Quantum bond vibrations in a C₂₄H₁₈²⁺ skeleton with one six-membered ring and three eight-membered rings

In a Su–Schrieffer–Heeger model without Coulomb terms, 22 π electrons in all, each of spin ½, move on 24 carbon atoms, bonded along 1–2–3–4–5–6–7–8–9–10–11–12–13–14–15–16–17–18–1, 4–15, 5–10, 12–24–23–22–21–20–19–13. The one-electron matrix h has −t on each of the 27 bonds, and each t is the coordinate of its own untruncated oscillator, with the potential (t − 1)²/κ and the quantum ω. In units of an unstrained bond's hopping, κ = 1 and ω = 0.05. Enclose the ground energy E, counted from the free oscillators' zero-point energy.

Bounds are rounded outwards (lower ones down, upper ones up), and both terms of a bond's energy are rounded so as to lower it. The tables' gaps come from the printed numbers.

At t = 1, det(x + h) = x²(x² − 2)(x²⁰ − 25x¹⁸ + 265x¹⁶ − 1558x¹⁴ + 5575x¹² − 12523x¹⁰ + 17540x⁸ − 14671x⁶ + 6665x⁴ − 1362x² + 92). The occupied Hückel levels are −2.439, −2.120, −2.022, −1.678, −1.606, −1.493, −1.414, −1.206, −0.991, −0.530, −0.360, which before rounding give −31.717. A Lewis structure that doubles 1–18, 2–3, 4–5, 6–7, 8–9, 10–11, 12–24, 13–19, 14–15, 16–17, 20–21, at t = 2, gives E ≤ −11·3 = −33.

At any geometry the electrons' energy is at least −tr|X| − 2μ, with X = h − μ, and tr|X| ≤ tr(A + XA⁻¹X)/2 for every matrix A > 0. That is quadratic in the t's, so H lies above a set of softened harmonic oscillators. For μ = 0 and a diagonal A, each atom adds −A/2. A bond gains −ct², with c the mean of 1/A on its two atoms, and its ground energy is −c/(1 − κc) + (ω/2)(√(1 − κc) − 1).
A = 2.5, as in McClelland's bound, gives E ≥ −24·1.25 − 27(0.6667 + 0.0057) = −48.1548. Better, take A = 2.4 on the 18 atoms with two bonds and 2.8 on the six atoms with three bonds:
13 bonds of type 2–2: c = 5/12, 1 − κc = 7/12, energy −0.7143 − 0.006
ten bonds of type 2–3: c = 65/168, 1 − κc = 103/168, energy −0.6311 − 0.0055
four bonds of type 3–3: c = 5/14, 1 − κc = 9/14, energy −0.5556 − 0.005
So E ≥ −(18·2.4 + 6·2.8)/2 − 13·0.7203 − 10·0.6366 − 4·0.5606 = −47.9723.

From above, relaxing the bonds to t = 1 + κp, with p the bond order, moves the levels to −3.77, −3.32, −3.22, −2.70, −2.57, −2.42, −2.28, −1.90, −1.63, −0.94, −0.77, at an elastic cost of 9.725. From the unrounded levels, that determinant gives E ≤ −41.304, and mixing in states with one phonon and one electron–hole pair gives E ≤ −41.369 (40 ms). The unrounded levels' HOMO–LUMO gap goes from 0.360 to 0.762. The tables give upper minus lower bound relative to the upper bound's gain over Hückel, here 9.652. The choice A = |X|, with μ at the Fermi level, makes the inequality exact at one geometry. At the relaxed one its diagonal is 2.09, 2.04, 2.07, 2.26, 2.41, 2.15, 2.19, 2.18, 2.15, 2.43, 1.99, 2.39, 2.33, 2.04, 2.34, 2.03, 2.10, 2.04, 2.09, 2.09, 2.12, 2.08, 2.13, 2.06. The first two rows are worked above, and the last bound is a separate certificate with a full matrix A.
A | E ≥ | gap
a number | −48.1548 | 70%
by number of bonds | −47.9723 | 68%
|X| with every t ≈ 1.58 | no bound: the oscillators are unstable | undefined
|X| at the relaxed geometry | no bound: the oscillators are unstable | undefined
optimized (0.4 s) | −41.708 | 3.5%

The optimized A leaves frequencies of 0.05 to 0.79 times ω. Against the determinant it loses 0.404, 21% of that in the potential's minimum and 79% in zero-point energy, while the phonon admixture gains 0.065. Uncertified:
bonds | Hückel p | relaxed t | mean t in the lower bound
1–2 | 0.61 | 1.56 | 1.57
1–18 | 0.63 | 1.69 | 1.66
2–3 | 0.63 | 1.66 | 1.63
3–4 | 0.59 | 1.59 | 1.59
4–5 | 0.48 | 1.44 | 1.44
4–15 | 0.41 | 1.42 | 1.41
5–6 | 0.59 | 1.59 | 1.60
5–10 | 0.51 | 1.54 | 1.52
6–7 | 0.69 | 1.70 | 1.69
7–8 | 0.62 | 1.62 | 1.61
8–9 | 0.69 | 1.69 | 1.69
9–10 | 0.59 | 1.61 | 1.59
10–11 | 0.51 | 1.42 | 1.46
11–12 | 0.68 | 1.78 | 1.70
12–13 | 0.38 | 1.34 | 1.35
12–24 | 0.51 | 1.38 | 1.46
13–14 | 0.61 | 1.66 | 1.63
13–19 | 0.55 | 1.48 | 1.51
14–15 | 0.60 | 1.59 | 1.59
15–16 | 0.53 | 1.49 | 1.50
16–17 | 0.66 | 1.72 | 1.69
17–18 | 0.59 | 1.53 | 1.54
19–20 | 0.67 | 1.77 | 1.70
20–21 | 0.59 | 1.46 | 1.53
21–22 | 0.67 | 1.80 | 1.70
22–23 | 0.58 | 1.43 | 1.51
23–24 | 0.70 | 1.83 | 1.73

one change | range of relaxed t | E ≥, relaxed A | E ≥, optimized A | E ≤ | gap
ω = 0.03 | as above | unstable | −41.579 | −41.344 | 2.4%
ω = 0.3 | as above | unstable | −43.142 | −41.632 | 15%
ω = 0.5 | as above | unstable | −44.134 | −41.797 | 23%
ω = 1 | as above | unstable | −46.334 | −42.117 | 41%
κ = 0.1 | 1.04 to 1.07 | −32.714 | −32.713 | −32.677 | 3.8%
κ = 0.2 | 1.07 to 1.14 | −33.710 | −33.707 | −33.638 | 3.6%
κ = 0.3 | 1.11 to 1.22 | −34.706 | −34.701 | −34.599 | 3.5%
κ = 1.2 | 1.41 to 2.03 | unstable | −43.767 | −43.328 | 3.8%
κ = 1.5 | 1.48 to 2.33 | unstable | −46.918 | −46.288 | 4.3%